Forces and potentials from energy bounds for ¹A₁, ³B₂ and ¹B₂ in two electrons on charges 3/2, 1/2 and 3/2 (isosceles triangle with apex angle 120°, R = 1.25 bohr)

Two electrons move in the continuum around fixed point charges: X(1) and X(3) are each a distance R from X(2), at an angle of 120°, where R = 1.25. In atomic units Ĥ = h₁ + h₂ + 1/r₁₂, with h = −∇²/2 − (3/2)/r_X(1) − (1/2)/r_X(2) − (3/2)/r_X(3). Energies omit the Coulomb energy among the centres, 2·(3/4)/1.25 + (9/4)/2.165 ≈ 2.239. The point group is C2v, with X(1) at (0, 1.08, −0.09), X(2) at (0, 0, 0.54) and X(3) at (0, −1.08, −0.09). In each of the sectors ¹A₁ (totally symmetric), ³B₂ (transforming like y) and ¹B₂, the levels are E₀ ≤ E₁ ≤ …, with each multiplet counted once. What does an enclosure of E₀ prove about the exact state?

Bounds are rounded outwards (lower ones and ρ down, upper ones up), and the factor 2λ + 2c − s is rounded up. Relative widths come from the printed numbers.

Certified lower bounds on the levels of h include −2.4361 (1a₁), −1.9333 (1b₂), −1.1623 (2a₁), −0.7281 (2b₂) and −0.7013 (3b₂). Their sums bound the levels of Ĥ, as the repulsion is positive. Bazley's projection, 1/r₁₂ ≥ (Q r₁₂ Q)⁻¹ with Q spanned by the pairs of 36 orbitals, restores part of it:

sector | some low configurations without repulsion | Bazley's E₀ ≥ | Bazley's E₁ ≥
¹A₁ | (1a₁)² −4.8722, (1b₂)² −3.8666, 1a₁ 2a₁ −3.5984 | −4.1847 | −3.2182
³B₂ | 1a₁ 1b₂ −4.3694, 1a₁ 2b₂ −3.1642, 1a₁ 3b₂ −3.1374 | −3.8955 | −2.8740
¹B₂ | 1a₁ 1b₂ −4.3694, 1a₁ 2b₂ −3.1642, 1a₁ 3b₂ −3.1374 | −3.5323 | −2.8593

A normalized ψ of K correlated Gaussians has λ = ⟨Ĥ⟩ and r = (Ĥ − λ)ψ. Even with half its kinetic energy, h is certified to stay above −3.6. So with T the electrons' kinetic energy and any s > 0, Ĥ + c ≥ (T + s)/2 for c = 7.2 + s/2. Given ρ ≤ E₁ and μ ≥ ⟨r|(Ĥ + c)⁻¹|r⟩, the weighted Temple inequality bounds λ − E₀ by ε = μ(ρ + c)/(ρ − λ). Where Bazley's bound on E₀ is closer, ε is the distance to that. The part χ of ψ orthogonal to the exact state lies above ρ and has ⟨χ|Ĥ − E₀|χ⟩ ≤ ε, so ‖χ‖² ≤ b = ε/(ρ − λ) and ⟨χ|T|χ⟩ ≤ τ = 2ε + (2λ + 2c − s)b. By hydrogen's inequality ⟨χ|1/r|χ⟩ ≤ ‖χ‖‖∇χ‖, its 1/r₁₂ is at most √(bτ), and its Σ1/r over both electrons twice that. For an operator A ≥ 0, √⟨A⟩ obeys the triangle inequality, so the exact mean lies between the two values (√⟨ψ|A|ψ⟩ ± √⟨χ|A|χ⟩)², once the larger is divided by 1 − b. Each step is rounded outwards, with μ covering the rounding of λ, and each ± has one more unit in its last digit for the rounding of the root before it.

¹A₁ has ρ = −3.219, s = 2 and c = 8.2. Some smaller bases give:

K | λ | μ | ε | b | τ | √(T in ψ) ± √τ | exact T
32 | −4.16292 | 0.000501 | 0.00265 | 0.00281 | 0.0224 | 1.435 ± 0.151 | [1.64, 2.53]
64 | −4.163103 | 5.13×10⁻⁵ | 0.000271 | 0.000288 | 0.00230 | 1.4349 ± 0.0481 | [1.92, 2.20]
128 | −4.1631209 | 5.82×10⁻⁶ | 0.0000308 | 3.27×10⁻⁵ | 0.000261 | 1.4349 ± 0.0163 | [2.012, 2.107]

At K = 256 (69 s), λ = −4.16312272 and μ = 6.70×10⁻⁷. Rounding up, ε = 0.00000354, b = 0.00000354/0.94412272 = 3.75×10⁻⁶, τ = 2·0.00000354 + 6.08·3.75×10⁻⁶ = 2.99×10⁻⁵ and √(bτ) = 1.06×10⁻⁵.

A | mean in ψ | its root ± √(bound in χ) | exact mean | relative width
T | 2.058995 | 1.43492 ± 0.00548 | [2.043, 2.075] | 1.6%
1/r₁₂ | 0.619511 | 0.78709 ± 0.00327 | [0.614, 0.625] | 1.8%
Σ1/r_X(1) | 1.973888 | 1.40495 ± 0.00462 | [1.960, 1.987] | 1.4%
Σ1/r_X(2) | 1.839931 | 1.35644 ± 0.00462 | [1.827, 1.853] | 1.4%

³B₂ has ρ = −2.874, s = 2 and c = 8.2. Some smaller bases give:

K | λ | μ | ε | b | τ | √(T in ψ) ± √τ | exact T
32 | −3.88946 | 0.000285 | 0.00150 | 0.00148 | 0.0129 | 1.633 ± 0.115 | [2.30, 3.07]
64 | −3.889570 | 2.36×10⁻⁵ | 0.000124 | 0.000123 | 0.00107 | 1.6326 ± 0.0329 | [2.55, 2.78]
128 | −3.8895781 | 2.66×10⁻⁶ | 0.0000140 | 1.38×10⁻⁵ | 0.000120 | 1.6326 ± 0.0111 | [2.629, 2.702]

At K = 256 (71 s), λ = −3.88957901 and μ = 4.04×10⁻⁷. Rounding up, ε = 0.00000212, b = 0.00000212/1.01557901 = 2.09×10⁻⁶, τ = 2·0.00000212 + 6.63·2.09×10⁻⁶ = 1.81×10⁻⁵ and √(bτ) = 6.16×10⁻⁶.

A | mean in ψ | its root ± √(bound in χ) | exact mean | relative width
T | 2.665337 | 1.63259 ± 0.00427 | [2.651, 2.680] | 1.1%
1/r₁₂ | 0.462906 | 0.68037 ± 0.00250 | [0.4595, 0.4664] | 1.5%
Σ1/r_X(1) | 2.066661 | 1.43759 ± 0.00352 | [2.056, 2.077] | 1.0%
Σ1/r_X(2) | 1.635680 | 1.27894 ± 0.00352 | [1.626, 1.645] | 1.2%

¹B₂ has ρ = −2.86, s = 2 and c = 8.2. Some smaller bases give:

K | λ | μ | ε | b | τ | √(T in ψ) ± √τ | exact T
32 | −3.47913 | 0.000763 | 0.00659 | 0.0107 | 0.0929 | 1.467 ± 0.306 | [1.3, 3.2]
64 | −3.479418 | 8.12×10⁻⁵ | 0.000701 | 0.00114 | 0.00990 | 1.4666 ± 0.0996 | [1.86, 2.46]
128 | −3.4794481 | 9.34×10⁻⁶ | 0.0000806 | 0.000131 | 0.00114 | 1.4666 ± 0.0339 | [2.05, 2.26]

At K = 256 (65 s), λ = −3.4794511 and μ = 1.42×10⁻⁶. Rounding up, ε = 0.0000123, b = 0.0000123/0.6194511 = 1.99×10⁻⁵, τ = 2·0.0000123 + 7.45·1.99×10⁻⁵ = 0.000173 and √(bτ) = 5.87×10⁻⁵.

A | mean in ψ | its root ± √(bound in χ) | exact mean | relative width
T | 2.15102 | 1.4666 ± 0.0133 | [2.112, 2.191] | 3.7%
1/r₁₂ | 0.769464 | 0.87719 ± 0.00768 | [0.756, 0.784] | 3.6%
Σ1/r_X(1) | 1.85657 | 1.3626 ± 0.0110 | [1.826, 1.887] | 3.3%
Σ1/r_X(2) | 1.66043 | 1.2886 ± 0.0110 | [1.632, 1.689] | 3.4%

The total energy E is E₀ ∈ [λ − ε, λ] plus the centres' own [2.2392, 2.2393]. The virial theorem gives the force on a uniform stretch, −R dE/dR = E + ⟨T⟩:

state | E | E + ⟨T⟩ | dE/dR | the frame tends to
¹A₁ | [−1.9240, −1.9238] | [0.1190, 0.1512] | [−0.121, −0.095] | expand
³B₂ | [−1.6504, −1.6502] | [1.0006, 1.0298] | [−0.824, −0.800] | expand
¹B₂ | [−1.2403, −1.2401] | [0.8717, 0.9509] | [−0.761, −0.697] | expand

The exact means are ordered (with overlapping ones in braces) as follows.
T: ¹A₁ < ¹B₂ < ³B₂
1/r₁₂: ³B₂ < ¹A₁ < ¹B₂
Σ1/r_X(1): ¹B₂ < ¹A₁ < ³B₂
Σ1/r_X(2): {³B₂, ¹B₂} < ¹A₁